Second-order bounds on the C2–C3 π bond order in silabenzene

Silabenzene, C₅H₆Si, is the planar ring SiH–CH–CH–CH–CH–CH, numbered 1 to 6 in that order. The ring atoms lie on a circle in the yz plane, with z pointing from its centre to Si1 and numbers increasing from +z towards +y, and outside bonds are radial. Its bonds, and their symmetric copies, are Si1–C2 = 1.77, C2–C3 = 1.40, C3–C4 = 1.40, Si–H = 1.48 and C–H = 1.09 Å. Ĥ is the Coulomb Hamiltonian of 6 π electrons (44 more are frozen) in 6 orbitals: π₁² π₂² π₃² of Hartree–Fock (RHF) in cc-pVDZ, and the 3 virtual π combinations closest to the STO-3G space. Its rounded integrals define a finite-basis problem, not the continuum one. Energies are in Eh, with totals counted from E(RHF) = −481.729 Eh. The Fock levels are π₁ −0.470 (25% on C4), π₂ −0.344 (28% each on C2 and C6), π₃ −0.280 (33% on Si1), π₄ 0.207 (52% on Si1), π₅ 0.238 (28% each on C3 and C5) and π₆ 0.434 (25% on C4). Percentages are uncertified weights of orbitals on atoms and, below, of vectors in excitations i → a of the RHF determinant (only the largest are listed).

ψ is the lowest of 95 ¹A₁ states (in C₂v), and A is the C2–C3 π bond order, ½(u†v + v†u) summed over spin, for their atomic p_x orbitals u and v, averaged over its C₂v images. Operators are projected on these states. Atomic orbitals are the valence STO-3G functions, projected on the active orbitals and Löwdin-orthogonalized. Enclose ⟨A⟩ in ψ with a width quadratic in the error of the trial states φ: configuration interaction truncated by excitation rank. A sharp floor under the second level may be used. Bounds are rounded outwards. Widths are taken from the printed bounds; other table entries, intermediate steps and diagnostics use unrounded values.

As exceptions, shares of the width and ratios quoted in the text come from the printed numbers. The bound s on the sine of φ's angle to ψ is rounded up.

The one-electron matrix of A has the rounded eigenvalues −0.25 (×2), 0 (×2), 0.25 (×2). Filling the unrounded ones from either end with 3 pairs gives A₋ = −1 ≤ A ≤ A₊ = 1. The second ¹A₁ level (82% π₃ → π₄), rounded down, is β = 0.263. A verified Cholesky factorization of Ĥ − β plus a rank-one term proves that only ψ lies below it (this step needs the whole matrix, and is not timed below). Let E and a be the means in φ, r = (Ĥ − E)φ, σ = ‖r‖ and f = (A − a)φ. By Temple and Eckart, the sine of φ's angle to ψ is at most s = σ/√(σ² + (β − E)²).

For x ⊥ φ, subtracting [Ĥ, |x⟩⟨φ| − |φ⟩⟨x|] from A leaves ⟨A⟩ unchanged since ψ is an eigenstate (the hypervirial theorem). In φ, the mean becomes a′ = a − 2⟨r, x⟩ and the spread ρ = ‖f − Kx‖, where K is Ĥ − E projected off φ. Splitting ψ along and across φ then puts ⟨A⟩ between a′ ∓ 2sρ + s²(A∓ − a′ ∓ 2σ‖x‖), and solving Kx ≈ f removes the term linear in s.

CISDTQ has E = −0.0580 and σ = 0.007931, so s = 0.007931/√(0.007931² + 0.3210²) ≈ 0.0247. It has a = 0.65644, ‖f‖ = 0.2969 and ⟨r, f⟩ = 1.73×10⁻⁶. On f, K has mean 0.60094 and root mean square 0.65386, so the best multiple is x = (0.60094/0.65386²) f = 1.41 f, with ρ = 0.2969×√(1 − (0.60094/0.65386)²) ≈ 0.117. With x minimizing ρ among m vectors f, Kf, …:
m | ms | ρ | ‖x‖ | a′ | 2sρ | lower | upper
0 | – | 0.297 | 0 | 0.65644 | 0.0147 | 0.640 | 0.672
1 | 0.4 | 0.117 | 0.417 | 0.65643 | 0.00578 | 0.649 | 0.663
2 | 0.8 | 0.0548 | 0.567 | 0.65621 | 0.00271 | 0.6524 | 0.6592
4 | 1 | 0.00923 | 0.636 | 0.65637 | 0.000456 | 0.6549 | 0.6571
8 | 2 | 0.000307 | 0.640 | 0.65638 | 1.51×10⁻⁵ | 0.6553 | 0.6567
16 | 3 | 8.29×10⁻⁷ | 0.640 | 0.65638 | 4.10×10⁻⁸ | 0.6553 | 0.6566

At m = 8 the bounds are 0.65638 − 1.51×10⁻⁵ − 0.000610×(1.656 + 0.010) and 0.65638 + 1.51×10⁻⁵ + 0.000610×(0.344 + 0.010). The two terms in ρ are then 2.2% of the width, against 92% at m = 0. The last x is 34% π₁ → π₄, 33% π₃ → π₆ and 9.0% π₂² → π₅², and its largest contributions to a′ − a are −5.0×10⁻⁵ (π₁² π₂² π₃² → π₄² π₅² π₆²) and −6.8×10⁻⁶ (π₁² π₂² π₃ → π₄ π₅² π₆²).

Diagonalization gives 0.6564, from which these errors are counted. Each row uses the first m within 15% of its best width, and the last column divides its width by 0.0361, the distance from RHF's 0.6925 to the uncertified true 0.6564 (A₋ or A₊ marks a bound no better than that):
φ | dimension | σ | s | error of a | of the last a′ | width at m = 0 | m used | lower | upper | relative width
RHF | 1 | 0.206 | 0.618 | 0.036 | 0.036 | 1.3 | 2 | −0.2 | A₊ | 33
CISD | 31 | 0.0657 | 0.203 | 0.0056 | 0.0022 | 0.33 | 4 | 0.582 | 0.681 | 2.7
CISDT | 64 | 0.0587 | 0.182 | 0.0040 | 0.0016 | 0.28 | 4 | 0.596 | 0.677 | 2.2
CISDTQ | 89 | 0.00793 | 0.0247 | 7.4×10⁻⁵ | 1.7×10⁻⁵ | 0.032 | 8 | 0.6553 | 0.6567 | 0.039
CISDTQ5 | 94 | 0.00743 | 0.0232 | 6.5×10⁻⁵ | 1.4×10⁻⁵ | 0.030 | 8 | 0.6554 | 0.6566 | 0.033

From CISD to CISDTQ5, s falls 8.8-fold, the plain width 11-fold and the corrected one 82-fold. The RHF value, 0.69251, is first excluded by CISD, and CISDTQ5 proves that correlation in this space lowers ⟨A⟩ by 0.0359 to 0.0372. Of the uncertified shift, −0.0361, changes of occupation (chiefly π₁ −0.034, π₂ −0.070, π₃ −0.070, π₄ +0.069 and π₅ +0.073) supply −0.0372. The other 0.0011 is off-diagonal, A_pq times the density matrix, with its largest terms from π₂–π₅ (2×0.0284×0.0249 ≈ 0.0014), π₃–π₄ (2×0.0143×(−0.0331) ≈ −0.00095) and π₃–π₆ (2×0.121×(−0.00341) ≈ −0.00083).